Certified bond orders and charges of a seven-site cluster with 10 bonds in the Hubbard model

The seven sites have one orbital each, and the 10 bonds are 1–2–3–4–5, 1–3, 1–6, 1–7, 2–5, 2–7 and 3–6. The Hamiltonian is H = −t Σ hᵢⱼ + U Σ nᵢ↑nᵢ↓, where hᵢⱼ = Σσ (c†ᵢσ cⱼσ + h.c.) hops along a bond. Here t = −1 and U = 2, so energies are in units of |t|.

Consider the lowest state of this finite lattice model with four electrons and total spin S = Sᶻ = 0, or the equal mixture if there are several. We bound its expectation values of 12 local operators X, such as h₂₇, n₁, n₄↑n₄↓ and S₁·S₆. A bond's order is ⟨hᵢⱼ⟩/2.

Bounds are rounded outwards (lower ones down, upper ones up, after a tiny safety margin that can shift even round values). Ratios and percentages come from the printed numbers.

The one-electron levels are −2.247, −1.493, −0.768, −0.555, 0.802, 1.105 and 3.156, so four free electrons close a shell below a gap of 0.725. Site by site, the frontier orbitals are (0.78, −0.18, −0.18, 0.07, 0.07, −0.40, −0.40) at −1.493 and (0.16, −0.48, −0.48, 0.27, 0.27, 0.42, 0.42) at −0.768. A Lanczos vector of spin 0 over 441 determinants shows that the lowest singlet has ⟨H⟩ ≤ −6.4288, against −6.1538 for the best determinant found, a correlation energy of 0.2750. So that singlet's ⟨X⟩ lies between the least and greatest values over all moments that obey its ceiling on ⟨H⟩, make ⟨A†B⟩ a positive semidefinite matrix, and have ⟨A†Z⟩ = 0 for Z = Σnᵢ − 4 and the total Sᶻ and S⁺. They are also invariant under spin rotations and the symmetry (2↔3, 4↔5, 6↔7). A and B run over 1, cᵢσ, nᵢ, nᵢ↑nᵢ↓, cᵢ↑cᵢ↓ and the spins Sᵢ and the families below, together with adjoints, spin-rotated images and i ↔ j.

level | added | moments | ⟨H⟩ ≥ | room under the ceiling | room/correlation energy | seconds for all X
1 | nᵢ↓cᵢ↑ on the 7 sites | 122 | −6.7625 | 0.3337 | 121% | 1.1
2 | Sᶻᵢcⱼ↑ + S⁻ᵢcⱼ↓ on the 10 bonds; Sᶻᵢcₖ↑ + S⁻ᵢcₖ↓ on the 9 pairs i, k two bonds apart | 546 | −6.4726 | 0.0438 | 16% | 8.7
3 | c†ⱼ↓cᵢ↑cᵢ↓ on the 10 bonds; c†ᵢσ cⱼσ′ and cᵢσ cⱼσ′ on the 10 bonds; nᵢcⱼ↑ on the 10 bonds | 1361 | −6.4355 | 0.0067 | 2.4% | 72
4 | stationarity conditions, ⟨[H, A†B]⟩ = 0, true of any eigenstate, for A and B of the form cᵢ↑ or nᵢ↓cᵢ↑ | 1361 | −6.4349 | 0.0061 | 2.2% | 75

Each end of each interval on ⟨X⟩ has its own verified certificate.

X | free electrons | level 1 | level 2 | level 3 | level 4 | symmetry-averaged trial state
h₁₂ | −0.561 | [−0.94, 0.25] | [−0.58, −0.06] | [−0.420, −0.215] | [−0.343, −0.287] | −0.317
h₁₆ | −1.244 | [−1.39, −0.35] | [−1.35, −1.02] | [−1.310, −1.206] | [−1.287, −1.238] | −1.274
h₂₃ | −0.956 | [−1.37, −0.03] | [−1.11, −0.69] | [−1.007, −0.857] | [−0.951, −0.914] | −0.938
h₂₅ | −0.923 | [−1.30, −0.50] | [−0.995, −0.794] | [−0.9317, −0.8668] | [−0.9073, −0.8882] | −0.8995
h₂₇ | −0.195 | [−0.99, 0.09] | [−0.52, −0.08] | [−0.336, −0.173] | [−0.281, −0.227] | −0.245
h₂₇ − h₁₆ | 1.049 | [−0.43, 1.31] | [0.59, 1.18] | [0.906, 1.100] | [0.963, 1.054] | 1.029
n₁ | 1.209 | [0.42, 1.22] | [0.76, 1.08] | [0.8852, 1.0044] | [0.9317, 0.9589] | 0.9514
n₄ | 0.360 | [0.17, 0.71] | [0.308, 0.498] | [0.3609, 0.4340] | [0.3912, 0.4042] | 0.3959
n₁↑n₁↓ | 0.365 | [−0.01, 0.33] | [0.067, 0.243] | [0.1312, 0.2003] | [0.1560, 0.1742] | 0.1695
n₄↑n₄↓ | 0.032 | [−0.001, 0.105] | [0.005, 0.041] | [0.0133, 0.0276] | [0.0188, 0.0215] | 0.0202
S₁·S₆ | −0.145 | [−0.57, 0.57] | [−0.277, −0.165] | [−0.2470, −0.2094] | [−0.2368, −0.2188] | −0.2301
S₂·S₇ | −0.004 | [−0.52, 0.52] | [−0.073, 0.035] | [−0.0152, 0.0142] | [−0.0124, 0.0124] | 0.0020

Level 2 proves that ⟨h₂₇⟩ > ⟨h₁₆⟩ and that the interaction lowers ⟨S₁·S₆⟩. Level 3 proves that the interaction lowers ⟨n₄↑n₄↓⟩. Subtracting level 4's intervals of h₂₇ and h₁₆ would give [0.957, 1.060], 1.13 times as wide as bounding the difference itself. Stationarity narrows the intervals by 16% for S₂·S₇ up to 82% for n₄.

A worse trial state raises the ceiling. At level 3 the interval for h₁₆ then grows like this:

ceiling raised by | room | interval | width/√room
0 | 0.0067 | [−1.310, −1.206] | 1.3
0.007 | 0.0137 | [−1.327, −1.177] | 1.3
0.02 | 0.0267 | [−1.347, −1.137] | 1.3
0.1 | 0.1067 | [−1.395, −0.961] | 1.3

From the first row to the third, the width goes as the room to the power 0.51, near the ½ expected if the least energy at fixed ⟨X⟩ is quadratic in ⟨X⟩.